Two-electron density-matrix bounds for hydroxylamine (H₂NOH), (14e, 11o)

The model geometry is Cs, with these bond lengths in Å: N–O 1.41; N–H1, N–H2 1.02; O–H3 0.96. Angles: H1–N–O 105°, H3–O–N 104°. Dihedral: H1–N–O–H3 124°. H is the Coulomb Hamiltonian of 14 electrons in the 11 natural orbitals of a ¹A′ CASSCF/def2-SVP solution, with 2 inner orbitals (2 a′) kept full. This finite model is defined by its integrals in double precision, and its lower bounds say nothing about the continuum.

Orbitals (Cs labels; main atomic weights):
1 (a′): mainly s; O 2s 75%, O 2p 12%
2 (a″): O 2p
3 (a′): on N; N 2s 49%, N 2p 38%
4 (a′): mixed; N 2p 36%, H1/H2 1s 22%, O 2p 20%
5 (a″): σ(N–H); N 2p 59%, H1/H2 1s 40%
6 (a′): σ(O–H3); O 2p 47%, H3 1s 20%, N 2p 19%
7 (a′): σ(N–O); O 2p 55%, N 2p 39%
8 (a′): σ*(N–O); N 2p 43%, O 2p 36%
9 (a′): σ*(O–H3); H3 1s 47%, O 2p 19%, non-valence 11%
10 (a″): σ*(N–H); H1/H2 1s 58%, N 2p 36%
11 (a′): σ*(N–H); H1/H2 1s 45%, N 2p 16%, N 2s 13%, non-valence 11%

The determinant Φ with occupations |22222220000⟩ lies at −130.8822 hartree. E is H's lowest singlet eigenvalue, in millihartree (mEh) from there, and −E will be called the correlation energy. How closely does each positivity condition bound E, and what does it forbid?

Energy bounds are rounded outwards (lower ones down, upper ones up). The gaps and percentages that follow come from the printed numbers, and are rounded down where marked ≥.

⟨H⟩ is linear in the one- and two-electron density matrices (the moments), so its minimum under conditions that every state obeys is a lower bound, here certified in interval arithmetic. The minimizing moments are called the optimum. With annihilators a, occupations n = a†a and their total N, ⟨B†B⟩ ≥ 0 for any linear combination B of monomials aa (D), a†a† (Q) or a†a (G). For aaa (T1) or a†aa (T2), the three-electron terms cancel in ⟨B†B + BB†⟩ ≥ 0. The moments are spin-invariant, and obey the sum rules ⟨X(N − 14)⟩ = ⟨XS_z⟩ = 0 for X = 1 or a†a. So the 14 electrons form 28 singlet and 63 triplet pairs, and the 8 holes 10 and 18. The 2,041 distinct moments fill blocks of these sizes.
operators | A′ | A″
D, Q, spin 0 | 42 | 24
D, Q, spin 1 | 31 | 24
G, spin 0 | 73 | 48
G, spin 1 | 73 | 48
T1, spin 1/2 | 240 | 200
T1, spin 3/2 | 80 | 85
T2, spin 1/2 | 728 | 603
T2, spin 3/2 | 320 | 285

H couples Φ by V = 215 mEh to a function with occupations |22222202000⟩ that lies Δ = 1600 above it, so those two alone reach about Δ/2 − √(V² + Δ²/4) = −28. Full CI (16,542 ¹A′ functions) gives a state Ψ with the leading weights |22222220000⟩ 0.946, |22222202000⟩ 0.013, |22220220020⟩ 0.0049, |22211220011⟩ 0.0044, |22222020200⟩ 0.0038, |22212120101⟩ 0.0028 and occupations 1.999, 1.998, 1.998, 1.980, 1.977, 1.976, 1.963, 0.040, 0.024, 0.024, 0.022. Ψ proves E ≤ −118.485 and is numerically exact, so a lower bound's gap to that is its own slack. Among cheaper upper bounds, CISD (237 functions) gives −113.4, CISDT (1,440 functions) gives −113.9 and CISDTQ (5,042 functions) gives −118.393.

In the ladder, Pauli caps each spin orbital at one electron. An eigenvalue is the least value of a condition's mean square over B with coefficients of norm 1, and the last column has those below −10⁻⁵ of the next two conditions, at each optimum.
conditions | E ≥ | gap | gap over −E | seconds | eigenvalues
D | −22758 | 22639.515 | 19107% | 3.5 | Q −5.9, G −42
D+Pauli | −16522 | 16403.515 | 13844% | 2.8 | Q −1.0, G −12
DQ | −1250 | 1131.515 | 955% | 2.9 | G −2.5, T1 −0.45
DG | −153.6 | 35.115 | 30% | 4.4 | Q −0.049, T1 −0.040
DQG | −130.37 | 11.885 | 10% | 5.1 | T1 −0.0042, T2 −0.0060
DQG+T1 | −125.14 | 6.655 | 5.6% | 11 | T2 −0.0026
DQG+T2 | −118.900 | 0.415 | 0.35% | 135 | T1 −0.00002
DQG+T1+T2 | −118.896 | 0.411 | 0.35% | 161 | –

D alone lets orbital 4 [mixed] hold 4.28 electrons, and Pauli closes 28% of the D gap.

The D+Pauli optimum violates Q, for example on orbitals 1 [mainly s] and 6 [σ(O–H3)]. For B = a†₁↑a†₆↓, B†B = (1−n₁↑)(1−n₆↓) = 1 − n₁↑ − n₆↓ + n₁↑n₆↓ has the rounded mean 0.000 in Ψ, but −0.774 in that optimum. In all, Q closes 93% of the D+Pauli gap. Imposing this inequality alone gives E ≥ −16417, or 0.7% of the gain from Q. All of Q on these 2 orbitals gives E ≥ −16201, or 2.1% of that gain.

The DQ optimum violates G, for example on orbitals 2 [O 2p] and 10 [σ*(N–H)]. For B = a†₂↑a₁₀↓, B†B = (1−n₂↑)n₁₀↓ = n₁₀↓ − n₂↑n₁₀↓ has the rounded mean 0.000 in Ψ, but −0.617 in that optimum. In all, G closes 99% of the DQ gap. Imposing this inequality alone gives E ≥ −1244, or 0.5% of the gain from G. All of G on these 2 orbitals gives E ≥ −1236, or 1.3% of that gain.

The DG optimum violates Q, for example on orbital 2 [O 2p]. For B = a†₂↑a†₂↓, B†B = (1−n₂↑)(1−n₂↓) = 1 − n₂↑ − n₂↓ + n₂↑n₂↓ has the rounded mean 0.000 in Ψ, but −0.007 in that optimum. In all, Q closes 66% of the DG gap. Imposing this inequality alone gives E ≥ −153.1, or 2.2% of the gain from Q.

The DQG optimum violates T1, for example on orbitals 3 [on N], 5 [σ(N–H)] and 10, 11 [σ*(N–H)]. Take B₁ = a₁₁↓a₁₁↑a₁₀↑, B₂ = a₁₀↑a₃↓a₃↑ and B₃ = a₁₀↑a₅↓a₅↑ (braces are anticommutators).
rounded mean of | Ψ | DQG
{B₁†, B₁} = n₁₀↑n₁₁↑n₁₁↓ + (1−n₁₀↑)(1−n₁₁↑)(1−n₁₁↓) = 1 − n₁₀↑ − n₁₁↑ − n₁₁↓ + n₁₀↑n₁₁↑ + n₁₀↑n₁₁↓ + n₁₁↑n₁₁↓ | 0.9739 | 0.9763
{B₂†, B₂} = n₃↑n₃↓n₁₀↑ + (1−n₃↑)(1−n₃↓)(1−n₁₀↑) | 0.0119 | 0.0110
{B₃†, B₃} = n₅↑n₅↓n₁₀↑ + (1−n₅↑)(1−n₅↓)(1−n₁₀↑) | 0.0023 | 0.0008
{B₁†, B₂} = [n₁₀↑ + (1−n₁₀↑)]a†₁₁↑a†₁₁↓a₃↓a₃↑ = a†₁₁↑a†₁₁↓a₃↓a₃↑ | −0.0059 | −0.0077
{B₁†, B₃} = [n₁₀↑ + (1−n₁₀↑)]a†₁₁↑a†₁₁↓a₅↓a₅↑ = a†₁₁↑a†₁₁↓a₅↓a₅↑ | −0.0262 | −0.0310
{B₂†, B₃} = [n₁₀↑ + (1−n₁₀↑)]a†₃↑a†₃↓a₅↓a₅↑ = a†₃↑a†₃↓a₅↓a₅↑ | 0.0014 | 0.0026
For B = B₁ − 4B₂ + 22B₃, the last column gives ⟨B†B + BB†⟩ = 0.9763 + 16×0.0110 + 484×0.0008 + 8×0.0077 − 44×0.0310 − 176×0.0026 = −0.2205, against 0.9255 in Ψ. In all, T1 closes 44% of the DQG gap. Imposing this 3×3 block alone gains next to nothing. All of T1 on these 4 orbitals gives E ≥ −130.34, or 0.6% of the gain from T1.

The DQG optimum violates T2, for example on orbitals 5 [σ(N–H)], 7 [σ(N–O)], 8 [σ*(N–O)] and 10 [σ*(N–H)]. Take B₁ = a†₁₀↓a₈↓a₈↑ and B₂ = a†₅↑a₈↑a₇↑.
rounded mean of | Ψ | DQG
{B₁†, B₁} = n₈↑n₈↓(1−n₁₀↓) + (1−n₈↑)(1−n₈↓)n₁₀↓ = n₁₀↓ + n₈↑n₈↓ − n₈↑n₁₀↓ − n₈↓n₁₀↓ | 0.0254 | 0.0249
{B₂†, B₂} = (1−n₅↑)n₇↑n₈↑ + n₅↑(1−n₇↑)(1−n₈↑) | 0.0014 | −0.0001
{B₁†, B₂} = −[n₈↑ + (1−n₈↑)]a†₅↑a†₈↓a₁₀↓a₇↑ = −a†₅↑a†₈↓a₁₀↓a₇↑ | 0.0023 | 0.0046
The last column's −0.0001 for B₂ is already impossible, and the cross term makes it worse. For B = B₁ − 4B₂, ⟨B†B + BB†⟩ = 0.0249 − 16×0.0001 − 8×0.0046 = −0.0135, against 0.0294 in Ψ. In all, T2 closes 97% of the DQG gap. Imposing this 2×2 block alone gives E ≥ −130.35, or 0.2% of the gain from T2. All of T2 on these 4 orbitals gives E ≥ −130.26, or 1.0% of that gain.

The DQG+T1 optimum violates T2, for example on orbitals 2 [O 2p], 3 [on N] and 4 [mixed]. Take B₁ = a†₂↓a₃↑a₂↑ and B₂ = a†₃↓a₄↑a₃↑.
rounded mean of | Ψ | DQG+T1
{B₁†, B₁} = n₂↑(1−n₂↓)n₃↑ + (1−n₂↑)n₂↓(1−n₃↑) = n₂↓ − n₂↑n₂↓ + n₂↑n₃↑ − n₂↓n₃↑ | 0.00044 | 0.00040
{B₂†, B₂} = n₃↑(1−n₃↓)n₄↑ + (1−n₃↑)n₃↓(1−n₄↑) | 0.00025 | 0.00024
{B₁†, B₂} = −[n₃↑ + (1−n₃↑)]a†₂↑a†₃↓a₄↑a₂↓ = −a†₂↑a†₃↓a₄↑a₂↓ | 0.00000 | 0.00049
In the last column the cross term's size exceeds the Cauchy–Schwarz limit √(0.00040×0.00024) = 0.00031. For B = B₁ − B₂, ⟨B†B + BB†⟩ = 0.00040 + 0.00024 − 2×0.00049 = −0.00034, against 0.00069 in Ψ. In all, T2 closes 94% of the DQG+T1 gap. Imposing this 2×2 block alone gains next to nothing. All of T2 on these 3 orbitals gives E ≥ −125.12, or 0.3% of the gain from T2.

The optima's moments, here and above, are uncertified. In this selection, n with no arrow counts both spins, and S is an orbital's spin.
rounded mean of | Ψ | DQG+T1+T2 | DQG+T1 | DQG | DQ
n₁ | 1.999 | 1.999 | 1.998 | 1.998 | 1.743
n₂ | 1.998 | 1.998 | 1.996 | 1.997 | 1.103
n₃ | 1.998 | 1.998 | 1.996 | 1.995 | 1.470
n₄ | 1.980 | 1.980 | 1.979 | 1.978 | 1.604
n₅ | 1.977 | 1.976 | 1.975 | 1.974 | 1.692
n₆ | 1.976 | 1.976 | 1.973 | 1.973 | 1.299
n₇ | 1.963 | 1.962 | 1.961 | 1.959 | 1.406
n₈ | 0.040 | 0.041 | 0.045 | 0.047 | 0.878
n₉ | 0.024 | 0.024 | 0.026 | 0.027 | 0.924
n₁₀ | 0.024 | 0.024 | 0.026 | 0.027 | 0.940
n₁₁ | 0.022 | 0.023 | 0.024 | 0.026 | 0.941
a†₈↑a†₈↓a₇↓a₇↑ | −0.116 | −0.116 | −0.118 | −0.122 | −0.135
a†₁₀↑a†₁₀↓a₅↓a₅↑ | −0.072 | −0.072 | −0.076 | −0.075 | −0.036
a†₉↑a†₉↓a₆↓a₆↑ | −0.062 | −0.063 | −0.064 | −0.064 | −0.076
S₇·S₈ | −0.005 | −0.005 | −0.005 | −0.005 | 0.020
S₄·S₆ | −0.004 | −0.004 | −0.004 | −0.005 | 0.136

So −118.896 ≤ E ≤ −118.485. CISD provably holds at least 113.4/130.37 ≥ 86.9% of the correlation energy by DQG, and 113.4/118.896 ≥ 95.3% by DQG+T1+T2.